Partition function of an Ising spin glass on a 2×6 square grid

Spins σ = ±1 on sites a to l have H = −ΣJσσ′ over 16 bonds.
J = 1: ef
J = −1: ab, ag, cd, de, dj, ij, kl
J = 2: bc, bh, ci, ek, fl, gh, hi, jk
Bound ln Z at kT = 2.

Bounds are rounded outwards (lower ones down, upper ones up), and the gaps between them come from the printed numbers.

As a trial state, keep only the tree ag, bc, bh, de, ek, fl, gh, hi, ij, jk, kl. Correlations multiply along it, with t₁ = tanh(1/2) = 0.4621 and t₂ = tanh(1) = 0.7616, so the other bonds' J⟨σσ⟩ are: ab via gh, t₁t₂²; cd via bhijke, −t₁²t₂⁵; ci via bh, 2t₂³; dj via ek, t₁t₂²; ef via kl, −t₁t₂². Gibbs–Bogoliubov adds (t₁t₂² + 2t₂³ − t₁²t₂⁵)/T to 12 ln 2 + 4 ln cosh(1/2) + 7 ln cosh(1), so ln Z ≥ 12.383. Retuning the tree's correlations gives 12.761, with ag moving most, to −0.73.

If a random tree contains each bond with probability ρ, then H is the mean of tree models with couplings J/ρ, and convexity bounds ln Z from above. With the two trees
ab, bc, bh, cd, ci, dj, ek, fl, gh, jk, kl
ag, bc, ci, de, ef, ek, fl, gh, hi, ij, jk
equally likely, ln Z ≤ 12 ln 2 + 10 ln cosh(1) + ln cosh(2) ≤ 13.981. Weighting all spanning trees by Π|J| makes ρ = |J| times the effective resistance: it runs from about 0.51 on dj to about 0.83 on gh. The unrounded values give 14.052.

Any n sites can hold Σρ ≤ n − 1, and within that limit the best ρ evens out |J|/ρ. Taking the densest part each time, and then contracting it, gives the bonds among b, c, h, i, with Σ|J| = 8 for three tree bonds; then the rest, with Σ|J| = 16 for eight tree bonds. So ln Z ≤ 12 ln 2 + 3 ln cosh(4/3) + 8 ln cosh(1) ≤ 13.911, whatever the signs.

Splitting Z by the relative signs of some spins merges them into one, which feels the sum of their fields. Each line bounds one branch's ln Z with its own best ρ, after any constant ΣJσσ′/T among the merged spins.
c = j: field 2b − 2d + i + 2k; 11 ln 2 + 6 ln cosh(7/6) + 4 ln cosh(1) ≤ 12.757
c = −j: field 2b + 3i − 2k; 11 ln 2 + 3 ln cosh(3/2) + 6 ln cosh(1) + ln cosh(1/2) ≤ 12.914
c = j = h: field 4b − 2d + 2g + 3i + 2k; 10 ln 2 + ln cosh(2) + ln cosh(3/2) + 3 ln cosh(7/6) + 4 ln cosh(1) ≤ 12.546
c = j = −h: field −2d − 2g − i + 2k; 10 ln 2 + 3 ln cosh(7/6) + 3 ln cosh(1) + 3 ln cosh(1/2) ≤ 10.292
c = −j = h: field 4b + 2g + 5i − 2k; 10 ln 2 + ln cosh(5/2) + ln cosh(2) + 6 ln cosh(1) + ln cosh(1/2) ≤ 12.793
c = −j = −h: field −2g + i − 2k; 10 ln 2 + 5 ln cosh(1) + 4 ln cosh(1/2) ≤ 9.581
c = j = h = e: field 4b − 3d + f + 2g + 3i + 4k; 9 ln 2 + 2 ln cosh(2) + 2 ln cosh(3/2) + 4 ln cosh(1) ≤ 12.33434
c = j = h = −e: field 4b − d − f + 2g + 3i; 9 ln 2 + ln cosh(2) + ln cosh(3/2) + 3 ln cosh(1) + 3 ln cosh(1/2) ≤ 10.08046
c = j = −h = e: field −3d + f − 2g − i + 4k; 9 ln 2 + ln cosh(2) + ln cosh(3/2) + 3 ln cosh(1) + 3 ln cosh(1/2) ≤ 10.08046
c = j = −h = −e: field −d − f − 2g − i; 9 ln 2 + 2 ln cosh(1) + 6 ln cosh(1/2) ≤ 7.82658
c = −j = h = e: field 4b − d + f + 2g + 5i; 9 ln 2 + ln cosh(5/2) + ln cosh(2) + 3 ln cosh(1) + 3 ln cosh(1/2) ≤ 11.03859
c = −j = h = −e: field 4b + d − f + 2g + 5i − 4k; 9 ln 2 + ln cosh(5/2) + 2 ln cosh(2) + 4 ln cosh(1) + ln cosh(1/2) ≤ 12.55714
c = −j = −h = e: field −d + f − 2g + i; 9 ln 2 + 2 ln cosh(1) + 6 ln cosh(1/2) ≤ 7.82658
c = −j = −h = −e: field d − f − 2g + i − 4k; 9 ln 2 + ln cosh(2) + 3 ln cosh(1) + 4 ln cosh(1/2) ≤ 9.34513
The table sums Z over these branches and those of further splits, giving each its own retuned tree for the lower bound. The spins are picked greedily for the upper bound, in an untimed search. Gaps are relative to ln Z − 12 ln 2, which by enumeration is 4.700.
spins merged | ln Z ≥ | ln Z ≤ | gap | time
cj | 12.877 | 13.532 | 14% | 0.09 s
cjh | 12.903 | 13.437 | 11% | 0.2 s
cjhe | 12.946 | 13.366 | 8.9% | 0.2 s
cjhel | 12.994 | 13.063 | 1.5% | 0.3 s
cjhela | 13.017 | 13.018 | 0.021% | 0.09 s

Of five rings of 4 bonds, cdji and eflk are frustrated. Enumeration gives the levels −20 (×8), −18 (×10), −16 (×18), −14 (×60), … and ln Z = 13.018. Bethe's choice ρ = 1 gives 12.749, which the bounds already show to be too low. At other temperatures, without branching, ln Z is bounded as follows.
T | tree ≥ | exact | reweighted ≤
8 | 8.57 | 8.63 | 8.73
4 | 9.37 | 9.58 | 9.91
1 | 22.14 | 22.29 | 24.86
1/2 | 42.08 | 42.10 | 48.70